Weighted clusters for the transverse-field Ising ferromagnet on a modulated body-centred cubic lattice, J = (−0.2, −1, −0.5), h = 4

Spins 1/2 with Pauli matrices X, Y, Z sit on an infinite body-centred cubic lattice with a periodic pattern of couplings. Its 3D cell has two sites (A, B), and A(1,0,0) is A shifted by (1,0,0) cells. Each cell's eight bonds form three symmetry classes:
class 1, J₁ = −0.2: A–A(1,0,0), A–A(0,1,0) (making sheets)
class 2, J₂ = −1: A–B, A–B(0,0,−1), A–B(1,1,0), A–B(1,1,−1) (making sheets)
class 3, J₃ = −0.5: B–B(1,0,0), B–B(0,1,0) (making sheets)
H = Σ J ZᵢZⱼ − h Σ Xᵢ counts each bond once, with h = 4. Bound the ground-state energy per site, e.

Bounds are rounded outwards (lower ones down, upper ones up). Unless stated otherwise, gaps and percentages come from the printed numbers.

Let z₁, z₂, z₃ be the means of ⟨ZZ⟩ over each class and x(A), x(B) those of ⟨X⟩ over each letter's sites. Then e = −0.2 z₁ − 2z₂ − 0.5 z₃ − 2x(A) − 2x(B). A site's X term anticommutes with its half of its bonds, of norm 2.4 at an A site and 3 at a B site. Their squares add, so e ≥ −(1/2)√(4² + 2.4²) − (1/2)√(4² + 3²) ≥ −4.8324.

Any state bounds e from above. These repeat a unit along the given cell vectors, perhaps with commuting or disjoint gates on top, so that interval arithmetic can evaluate them on the infinite lattice.
optimized unit | repeated by | e ≤
two unentangled spins | (1,0,0) (0,1,0) (0,0,1) | −4.1879
two spins with 8 commuting gates exp(−iθSᶻSᶻ), one a bond, in local axes | (1,0,0) (0,1,0) (0,0,1) | −4.2257
one 14-site cluster | (2,−1,−1) (1,2,0) (1,0,1) | −4.2118
one 14-site cluster joined by three 4-site and one 2-site gate | (2,1,0) (1,−1,−1) (0,2,−1) | −4.2223

For Anderson's cluster bound, spread one cell's total couplings, −0.4 for z₁, −4 for z₂, −1 for z₃, −4 for x(A) and −4 for x(B), over the matching terms in a cluster, to make an operator W. Averaged over its symmetry copies, ⟨W⟩ = 2e in the ground state, so e ≥ λ/2 for its lowest eigenvalue λ. The weights can be tuned, and other terms added with weights that cancel over equivalent places, since neither changes that average. These are five of 38 clusters tried with tuned weights, each the best trade-off of bound and simplicity in its size range, except IV, picked as a weaker contrast:
I, a square with two of its 20 neighbours: A, B, B(1,0,0), B(1,1,0), A(1,0,0), A(0,−1,0)
II, a class-3 bond with six of its 14 neighbours: B, B(1,0,0), B(0,−1,0), B(1,1,0), A, A(0,−1,0), A(0,0,1), A(0,−1,1)
III, a square with seven of its 20 neighbours: A, B, B(1,0,0), B(1,1,0), A(0,0,1), A(1,0,0), A(0,−1,0), A(1,0,1), A(0,−1,1), B(0,−1,0), B(2,1,0)
IV, a class-3 square with seven of its 22 neighbours: B, B(1,0,0), B(1,1,0), B(0,1,0), A, A(1,1,0), A(−1,−1,0), A(1,0,0), A(−1,0,0), A(0,1,0), A(0,−1,0)
V, a square with nine of its 20 neighbours: A, B, B(1,0,0), B(1,1,0), A(0,0,1), A(1,0,0), A(0,−1,0), A(1,0,1), A(0,−1,1), B(0,−1,0), B(2,1,0), B(2,0,0), B(1,−1,0)

The table has certified lower bounds on e, with the number of free weights in brackets. The gap is from a row's best bound to the best trial state's energy, relative to that energy's magnitude, 4.2257.
cluster | sites | bonds by class | equal weights | tuned weights | added pair terms | added three-site terms | gap | seconds
I | 6 | 2+4+2 | −4.4901 | −4.4312 (3) | −4.4218 (8) | −4.4217 (22) | 4.6% | 0.3
II | 8 | 2+8+3 | −4.3855 | −4.3787 (3) | −4.3780 (7) | −4.3780 (23) | 3.6% | 0.7
III | 11 | 4+12+4 | −4.3597 | −4.3156 (6) | −4.3085 (24) | −4.3084 (135) | 2.0% | 46
IV | 11 | 8+8+4 | −4.4082 | −4.3594 (6) | −4.3533 (21) | −4.3532 (96) | 3.0% | 46
V | 13 | 4+12+8 | −4.4036 | −4.2967 (9) | −4.2886 (43) | not run | 1.5% | 22
On V, tuned weights close 60% of the gap from −4.4036 and added pair terms 4.6%.

Number the sites of III from 1 to 11. Each row's terms share its weight evenly.
for | terms | equal weight | mean in a ground state of that W | tuned weight
z₁ | 1–6, 1–7, 5–8, 5–9 | −0.4 | 0.262 | −0.4
z₂ | 1–2, 1–4, 2–5, 4–5 | −4/3 | 0.375 | −0.4
z₂ | 3–6, 3–7, 3–8, 3–9 | −4/3 | 0.386 | −3
z₂ | 6–11, 7–10, 8–11, 9–10 | −4/3 | 0.338 | −0.6
z₃ | 2–3, 3–4 | −0.5 | 0.390 | −1
z₃ | 2–10, 4–11 | −0.5 | 0.307 | 0
x(A) | 1, 5 | −4/3 | 0.859 | −0.6
x(A) | 6, 7, 8, 9 | −8/3 | 0.874 | −3.4
x(B) | 2, 4 | −1.6 | 0.829 | −0.8
x(B) | 3 | −0.8 | 0.744 | −3
x(B) | 10, 11 | −1.6 | 0.877 | −0.2
Equal weights let x(B) be 0.744 on site 3 but 0.877 on the equivalent site 10. Tuning gives these two terms the weights −3.0 and −0.10, and both means become 0.820 in a mixture of the tuned W's lowest states. With these rounded weights, interval Cholesky factorization proves W ≥ −8.6314, so e ≥ −4.3157. The table's −4.3156 comes from a separate certificate, with the weights tuned to seven decimals.

That optimum still tells apart operators that the lattice makes equivalent. Added terms equalize the sets (a) and (b) in turn, each the best of up to four tried, using two of the 18 further free weights.
set | added terms | mean just before its turn | weight
(a) | Z₁Z₃, Z₃Z₅ | 0.263 | −0.25
(a) | Z₄Z₆, Z₂Z₇, Z₄Z₈, Z₂Z₉ | 0.302 | 0.25
(b) | Z₂Z₄ | 0.384 | 0.1
(b) | Z₃Z₁₁, Z₃Z₁₀ | 0.310 | −0.1
The eleven earlier weights are now −0.4, −0.25, −3.21, −0.54, −1.02, 0.02, −0.73, −3.27, −0.31, −3.46, −0.23. With this rounding, W ≥ −8.6219, so e ≥ −4.3110, a gain of 0.0047. With unrounded weights, the two steps bring 53% and 47% of the gain. The table's −4.3085 comes from a separate certificate, with all 24 free weights tuned to seven decimals.

The best lower bound is the table's entry for V with added pair terms, whose certificate isn't printed. So −4.2886 ≤ e ≤ −4.2257, which is 0.0378 to 0.1007 below the unentangled state's −4.1879. Quantum Monte Carlo on 1200 sites at temperature 1/10 gives an uncertified −4.2314 ± 0.0017, 91% of the way from the lower bound to the upper.
uncertified mean | optimum of cluster V | best trial state | difference × coefficient in e
z₁ | 0.2726 | 0.3487 | −0.0152
z₂ | 0.3548 | 0.4154 | −0.1212
z₃ | 0.3277 | 0.4308 | −0.0516
x(A) | 0.8629 | 0.8022 | 0.1214
x(B) | 0.8174 | 0.7528 | 0.1292
The last column adds up to 0.0626, which differs from cluster V's gap of 0.0629 owing to rounding.

Retuning cluster III, without added terms, at other values of h gives these bounds, beside some of its uncertified means:
h | e ≥ | x(A) | x(B)
1 | −2.7940 | 0.21 | 0.17
2 | −3.0790 | 0.42 | 0.35
3 | −3.5737 | 0.65 | 0.58
5 | −5.2132 | 0.95 | 0.92
6 | −6.1635 | 0.97 | 0.95
8 | −8.1137 | 0.99 | 0.98
Used as a trial state at another h, the original ground state has energy e + (−0.5 x(A) − 0.5 x(B))(h − 4), which can't be below that row's bound. Since e ≤ −4.2257, h = 6 gives 0.5 x(A) + 0.5 x(B) ≤ (−6.1635 + 4.2257)/(−2) ≤ 0.969 and h = 3 gives 0.5 x(A) + 0.5 x(B) ≥ (−3.5737 + 4.2257)/1 ≥ 0.652.